The best order of 4 unequal inverse-square repellers in a linear harmonic trap

4 classical particles move on the x axis: 1 of kind A (charge q = 1, trap energy x²), 1 of kind B (charge q = 1, trap energy 1.5x²), 1 of kind C (charge q = 3, trap energy x²) and 1 of kind D (charge q = 4, trap energy 2x²). A pair at distance r adds qq′/r². Find the order in the ground state, and enclose its energy E₀.

Bounds, including the cost of other orders, are rounded outwards (lower ones down, upper ones up), and the closest rival's energy down and its slack up. Percentages come from the printed bounds.

Clusters first. Write each trap energy as kx²/2. The k total 11, so Lagrange's identity bounds the trap energy below by Σ_pairs kk′r²/22, and each pair can be minimized alone.
pair | number | energy | best r | minimum
AB | 1 | (3/11)r² + 1/r² | 1.384 | 1.0445
AC | 1 | (2/11)r² + 3/r² | 2.015 | 1.4771
AD | 1 | (4/11)r² + 4/r² | 1.821 | 2.4121
BC | 1 | (3/11)r² + 3/r² | 1.821 | 1.8091
BD | 1 | (6/11)r² + 4/r² | 1.646 | 2.9542
CD | 1 | (4/11)r² + 12/r² | 2.397 | 4.1779
So E₀ ≥ 13.87. The sum of a triple's three such pair energies has the minimum (certified as below) ABC 4.7568 (×1), ABD 7.1646 (×1), CAD 8.9441 (×1), CBD 9.5338 (×1). Each pair lies in 2 triples, and dividing the total by 2 gives E₀ ≥ 15.19.

In a fixed order each pair energy is convex in x′ − x, so it lies above its tangent at trial positions, a constant force 2qq′/r³. The particles then decouple. With G the net force on one from the others, minimizing kx²/2 − Gx gives E ≥ E_trial − Σ (kx − G)²/(2k) for that whole order. Take CABD at −2.04, −0.76, 0.07, 1.34. For each later particle, a row gives the distance, the pair energy and the force on that particle.
C₁ | 1.28, 1.8311, 2.861 | 2.11, 0.6738, 0.639 | 3.38, 1.0504, 0.622
A₂ | 0.83, 1.4516, 3.498 | 2.1, 0.907, 0.864
B₃ | 1.27, 2.48, 3.906
particle | G | kx | slack
C₁ | −4.122 | −4.08 | 0.00044
A₂ | −1.501 | −1.52 | 9.0×10⁻⁵
B₃ | 0.231 | 0.21 | 7.4×10⁻⁵
D₄ | 5.392 | 5.36 | 0.00013
The rows' pair energies sum to 3.5553 + 2.3586 + 2.48, and the trap adds 8.3378. The minimum for CABD is therefore in [16.7309, 16.7317].

trial for CABD | lower | upper | gap/E₀
equal spacing 1.1 from −1.95, matched to the equilibrium | 8.4 | 17.5 | 54%
equilibrium rounded to 0.1 | 15.6 | 16.9 | 7.8%
equilibrium rounded to 0.01 | 16.73093 | 16.73166 | 0.0044%
equilibrium rounded to 0.001 | 16.731446 | 16.731489 | 0.00026%
Measured from the final upper bound, the cluster bounds leave 17% and 9.2%.

The closest rival, CBAD, taken at −1.97, −0.66, 0.15, 1.4, has the unbalanced forces 0.014, −0.03, −0.003, 0.038, so it can't go below its energy less its slack, 16.975 − 0.001 = 16.974. Certifying all 12 orders (up to reflection) at their equilibria, in interval arithmetic, took under 0.01 s.
rank | order | spacings | E, at least
1 | CABD | 1.28, 0.83, 1.27 | 16.731482
2 | CBAD | 1.31, 0.81, 1.25 | 16.975
3 | ADBC | 1.31, 1.22, 1.34 | 17.653
4 | ABDC | 0.93, 1.19, 1.81 | 18.15
5 | BDAC | 1.22, 1.22, 1.30 | 18.82
6 | BADC | 0.82, 1.18, 1.80 | 19.21
7 | ACBD | 1.15, 1.13, 1.28 | 19.25
8 | ABCD | 0.90, 1.04, 1.59 | 20.87
9 | BCAD | 1.06, 1.09, 1.24 | 21.15
10 | ACDB | 1.14, 1.58, 1.20 | 21.80
11 | BACD | 0.80, 1.04, 1.58 | 22.03
12 | ADCB | 1.28, 1.55, 1.06 | 22.20
The first equilibrium's energy is at most 16.731483. So 16.731482 ≤ E₀ ≤ 16.731483, and the ground state is CABD. Any inequivalent order costs at least 0.24 more, about 1.4% of E₀.